Cutting a C₁₁H₁₁ cation with one hexagon into fragments: lower bounds in the Hubbard model

The neutral parent is C₁₁H₁₁, with the SMILES [CH2]C1=CC(=C)C=C(C=C)C1=C. Its 11 carbons, numbered in that order, have one π orbital each, and the 11 bonds are 1–2–3–4–5, 6–7–8–9, 10–11, 2–10, 4–6 and 7–10. The Hamiltonian is H = −t Σ hᵢⱼ + U Σ nᵢ↑nᵢ↓, where hᵢⱼ = Σσ (c†ᵢσ cⱼσ + h.c.) hops along a bond. Here t = 1 and U = 8, so energies are in units of t.

We bound E₀, the lowest energy of this finite lattice model with 10 π electrons, using interacting pieces of at most six atoms.

Bounds are rounded outwards (lower ones down, upper ones up, after a tiny safety margin that can shift even round values). Gaps and percentages come from the printed numbers.

From above, the best determinant found, with Sᶻ = 1, gives −3.748 and a Lanczos vector of spin 1 over 213,444 determinants gives E₀ ≤ −5.145, with a hopping energy of −7.69. For a lower bound, put xᵢ = nᵢ − 1 and qᵢ = xᵢ²/2. Since Σxᵢ = −1, the on-site terms equal 8Σqᵢ − 4, and any multiple μ(Σxᵢ + 1) can be subtracted. If H is cut into pieces, E₀ is at least the sum of their lowest eigenvalues, each taken over all electron numbers N and spins S (Anderson's bound).

Start with the bonds. Each term is shared equally among those of the 11 pieces that contain it. Here μ = −3.6, which leaves a constant of −0.4. Like pieces share a row.

piece | how many | N, S | energy ≥
−h₁₂ + 8q₁ + (8/3)q₂ + 3.6x₁ + 1.2x₂ | 3 | 2, 0 | −0.775
−h₂₃ + (8/3)q₂ + 4q₃ + 1.2x₂ + 1.8x₃ | 5 | 2, 0 | −0.953
−h₂,₁₀ + (8/3)(q₂ + q₁₀) + 1.2(x₂ + x₁₀) | 2 | 2, 0 | −1.071
−h₈₉ + 4q₈ + 8q₉ + 1.8x₈ + 3.6x₉ | 1 | 1, 1/2 | −0.705

So E₀ ≥ −0.4 − 3×0.775 − 5×0.953 − 2×1.071 − 0.705 = −10.337. The pieces' ground states disagree: ⟨q₈⟩ is 0.094 in {7, 8} but 0.275 in {8, 9} (the trial state has 0.064). Moving a little of a term to the piece where it contributes the higher energy raises the sum.

The next table tunes the shares, then adds a free-electron piece that spans the whole graph (its minimum is −Σ|one-electron levels|), and then lets overlapping pieces trade terms Sᵢ·Sⱼ, xᵢxⱼ and longer hops that cancel in the sum. Each entry has its own tuned μ. A piece that lies inside a larger one is dropped. A linking piece is a bond that those rings miss, with its neighbours if that makes at most six.

pieces | how many | atoms in each | equal | tuned | free piece | trades | gap/hopping energy | seconds
bonds | 11 | 2 | −10.328 | −10.220 | −9.299 | −9.299 | 54% | 2.2
stars (an atom and its neighbours) | 7 | 3–4 | −6.737 | −6.007 | −6.007 | −6.000 | 11% | 4.5
connected triples | 15 | 3 | −7.591 | −7.038 | −7.038 | −6.998 | 24% | 6.1
hexagons with linking pieces | 5 | 4–6 | −6.455 | −5.817 | −5.817 | −5.707 | 7.3% | 9.1
connected sets of four | 22 | 4 | −7.314 | −5.960 | −5.960 | −5.893 | 9.7% | 31
bonds with all their neighbours | 7 | 5–6 | −6.481 | −5.608 | −5.608 | −5.553 | 5.3% | 27

For the bonds with all their neighbours, the three steps remove 65%, 0% and 4% of the equal shares' gap.

Here is a whole certificate on the bonds with all their neighbours, with the shares from the column “tuned” rounded. Here μ = −2.57, which leaves a constant of −1.43. A piece's slack is its mean in the trial state less its bound.

piece | copies | N, S | energy ≥ | slack
0.02q₁ + 0.01(q₂ + q₃) + 0.01x₁ | 1 | tie, 2 to 3 electrons | −0.001 | 0.003
−h₁₂ − 0.81h₂₃ − 0.96h₂,₁₀ − 0.49h₇,₁₀ − 0.89h₁₀,₁₁ + 7.98q₁ + 7.39q₂ + 3.23q₃ + 1.23q₇ + 6.19q₁₀ + 7.14q₁₁ + 2.56x₁ + 2.35x₂ + 1.12x₃ + 0.35x₇ + 2.06x₁₀ + 2.29x₁₁ | 1 | 6, 0 | −1.532 | 0.141
−0.19h₂₃ − 0.49h₃₄ − 0.41h₄₅ − 0.33h₄₆ + 0.53q₂ + 2.84q₃ + 3.25q₄ + 3.29q₅ + 1.21q₆ + 0.2x₂ + 0.83x₃ + 1.06x₄ + 1.04x₅ + 0.41x₆ | 1 | 4, 1 | −0.537 | 0.079
−0.04h₂,₁₀ − 0.07h₆₇ − 0.05h₇₈ − 0.12h₇,₁₀ − 0.11h₁₀,₁₁ + 0.07q₂ + 0.3q₆ + 0.67q₇ + 0.15q₈ + 0.74q₁₀ + 0.86q₁₁ + 0.02x₂ + 0.1x₆ + 0.22x₇ + 0.04x₈ + 0.25x₁₀ + 0.28x₁₁ | 1 | 5, 1/2 | −0.158 | 0.023
−0.51h₃₄ − 0.59h₄₅ − 0.67h₄₆ − 0.32h₆₇ + 1.92q₃ + 4.75q₄ + 4.71q₅ + 3.92q₆ + 0.98q₇ + 0.62x₃ + 1.51x₄ + 1.53x₅ + 1.24x₆ + 0.36x₇ | 1 | 4, 1 | −0.797 | 0.098
0.01(q₆ + q₇) | 1 | 2, 0 or 2, 1 | −0.001 | 0.003
−0.61h₆₇ − 0.95h₇₈ − 0.39h₇,₁₀ − h₈₉ + 2.56q₆ + 5.11q₇ + 7.85q₈ + 8q₉ + 1.07q₁₀ + 0.82x₆ + 1.64x₇ + 2.53x₈ + 2.57x₉ + 0.26x₁₀ | 1 | 5, 1/2 | −1.164 | 0.128

So E₀ ≥ −1.43 − 0.001 − 1.532 − 0.537 − 0.158 − 0.797 − 0.001 − 1.164 = −5.620. The slacks add up to 0.475, which is this certificate's gap, and 30% of that lies in the piece on {1, 2, 3, 7, 10, 11}. The best entry in the table of all the cuts gives −5.553 ≤ E₀ ≤ −5.145.